Which solvable potential comes closest to a Coulomb potential with an exponential core in two dimensions?

In the continuum in two dimensions, H = −½∇² + V(r) in atomic units, with V(r) = −1/r + 2e^(−0.5r). With n radial nodes, bound the levels (n = 0, m = 0), (n = 1, m = 0), (n = 0, |m| = 2) and (n = 1, |m| = 1) by pointwise comparison with solvable potentials. Errors, in brackets, are relative to the binding energy.

Bounds are rounded outwards (lower ones down, upper ones up). Errors and the gap come from the printed numbers.

Let U be V plus the centrifugal term. If U − W ≥ c everywhere, min–max puts each level above c plus W's level, and U − W ≤ c puts it below. Each c is proved in interval arithmetic, for rounded parameters. Only some of the forms tried are listed. On each side the last is the best, leaving aside any that barely improves on a simpler one. Errors are measured from the middle of the node count's interval.

For n = 0, m = 0, U = −1/r + 2e^(−0.5r) − 0.125/r², and a validated node count gives −0.4475 < E < −0.4474.
- The Eckart form, W = ½[s(s − 1)α²/sinh²(αr) − bα coth(αr)], has the level ½[−b²/(2n + 2s)² − α²(n + s)²] if b > 2α(n + s)². With α = 2.1, s = 0.5 and b = 2.05: W = −0.55125/sinh²(2.1r) − 2.1525 coth(2.1r) and U − W ≥ 2.055, tightest at r ≈ 0.20 and 8.5. Adding ½[−(2.05/1)² − 1.05²] ≈ −2.6525 gives E ≥ −0.598 (34%).
- The Coulomb form, W = ½[s(s − 1)/r² − b/r], has the level ½[−b²/(2n + 2s)²]. With s = 0.5 and b = 1.88: W = −0.125/r² − 0.94/r and U − W ≤ 1.5255, tightest at r ≈ 0.26. Adding ½[−(1.88/1)²] ≈ −1.7672 gives E ≤ −0.241 (46%).
- Eckart, with α = 1.6, s = 0.5 and b = 1.99: W = −0.32/sinh²(1.6r) − 1.592 coth(1.6r) and U − W ≤ 1.8722, tightest at r ≈ 0.97. Adding ½[−(1.99/1)² − 0.8²] ≈ −2.3001 gives E ≤ −0.427 (4.6%).
- From above, the search found no gain from moving s away from 0.5 in the Coulomb form.
The gap is 38%. This is how far the two best curves lie from U:
r | 0.059 | 0.19 | 0.49 | 1 | 2
probability inside r | 2% | 15% | 50% | 84% | 98%
Eckart, below | 0.216 | 0.001 | 0.102 | 0.285 | 0.303
Eckart, above | 0.071 | 0.024 | 0.012 | 0.0001 | 0.068

For n = 1, m = 0, U = −1/r + 2e^(−0.5r) − 0.125/r², and a validated node count gives −0.06494 < E < −0.06493.
- Eckart, with α = 0.44, s = 0.5 and b = 2: W = −0.0242/sinh²(0.44r) − 0.44 coth(0.44r) and U − W ≥ 0.34967, tightest at r ≈ 8.6. Adding ½[−(2/3)² − 0.66²] ≈ −0.44002 gives E ≥ −0.0904 (39%).
- The pseudoharmonic form, W = ½[s(s − 1)/r² + b²r²], has the level ½[b(4n + 2s + 1)]. With s = 2.35 and b = 0.0106: W = 1.58625/r² + 0.00005618r² and U − W ≤ −0.07613, tightest at r ≈ 3.2 and 22. Adding ½[0.0106·9.7] ≈ 0.05141 gives E ≤ −0.0247 (62%).
- Kratzer, with s = 4.28 and b = 3.37: W = 7.0192/r² − 1.685/r and U − W ≤ 0.01649, tightest at r ≈ 5.4 and 20. Adding ½[−(3.37/10.56)²] ≈ −0.05092 gives E ≤ −0.0344 (47%).

For n = 0, |m| = 2, U = −1/r + 2e^(−0.5r) + 1.875/r², and a validated node count gives −0.048297 < E < −0.048296.
- Kratzer, with s = 2.48 and b = 1.1: W = 1.8352/r² − 0.55/r and U − W ≥ −0.03248, tightest at r ≈ 11. Adding ½[−(1.1/4.96)²] ≈ −0.02459 gives E ≥ −0.0571 (18%).
- The Morse form, W = ½[α²b²(e^(−2α(r − s)) − 2e^(−α(r − s)))], has the level ½[−α²(b − n − ½)²] if b > n + ½, on the whole line, which only lowers it. With α = 0.18, s = 10.3 and b = 1.42: W = 0.03266568[e^(−0.36(r − 10.3)) − 2e^(−0.18(r − 10.3))] and U − W ≥ −0.03535, tightest at r ≈ 9.0 and 17. Adding ½[−(0.18·0.92)²] ≈ −0.013712 gives E ≥ −0.04907 (1.6%).
- Kratzer, with s = 5.15 and b = 4.13: W = 10.68625/r² − 2.065/r and U − W ≤ 0.032961, tightest at r ≈ 15. Adding ½[−(4.13/10.3)²] ≈ −0.080389 gives E ≤ −0.04742 (1.8%).
- Eckart, with α = 0.021, s = 5.25 and b = 4.4: W = 0.00491990625/sinh²(0.021r) − 0.0462 coth(0.021r) and U − W ≤ 0.046328, tightest at r ≈ 6.8 and 14. Adding ½[−(4.4/10.5)² − 0.11025²] ≈ −0.09387798 gives E ≤ −0.04754 (1.6%).

For n = 1, |m| = 1, U = −1/r + 2e^(−0.5r) + 0.375/r², and a validated node count gives −0.03367 < E < −0.03366.
- Morse, with α = 0.15, s = 9.41 and b = 2.25: W = 0.056953125[e^(−0.3(r − 9.41)) − 2e^(−0.15(r − 9.41))] and U − W ≥ −0.02896, tightest at r ≈ 7.5 and 24. Adding ½[−(0.15·0.75)²] ≈ −0.00633 gives E ≥ −0.0353 (4.9%).
- Pseudoharmonic, with s = 2.56 and b = 0.0089: W = 1.9968/r² + 0.000039605r² and U − W ≤ −0.06722, tightest at r ≈ 3.1 and 24. Adding ½[0.0089·10.12] ≈ 0.04503 gives E ≤ −0.0221 (34%).
- Kratzer, with s = 4.37 and b = 3.3: W = 7.36345/r² − 1.65/r and U − W ≤ 0.01517, tightest at r ≈ 5.3 and 21. Adding ½[−(3.3/10.74)²] ≈ −0.04721 gives E ≤ −0.0320 (4.9%).

By these comparisons, the step from (n = 1, m = 0) up to (n = 0, |m| = 2) is between −0.015 and 0.043, which leaves their order open.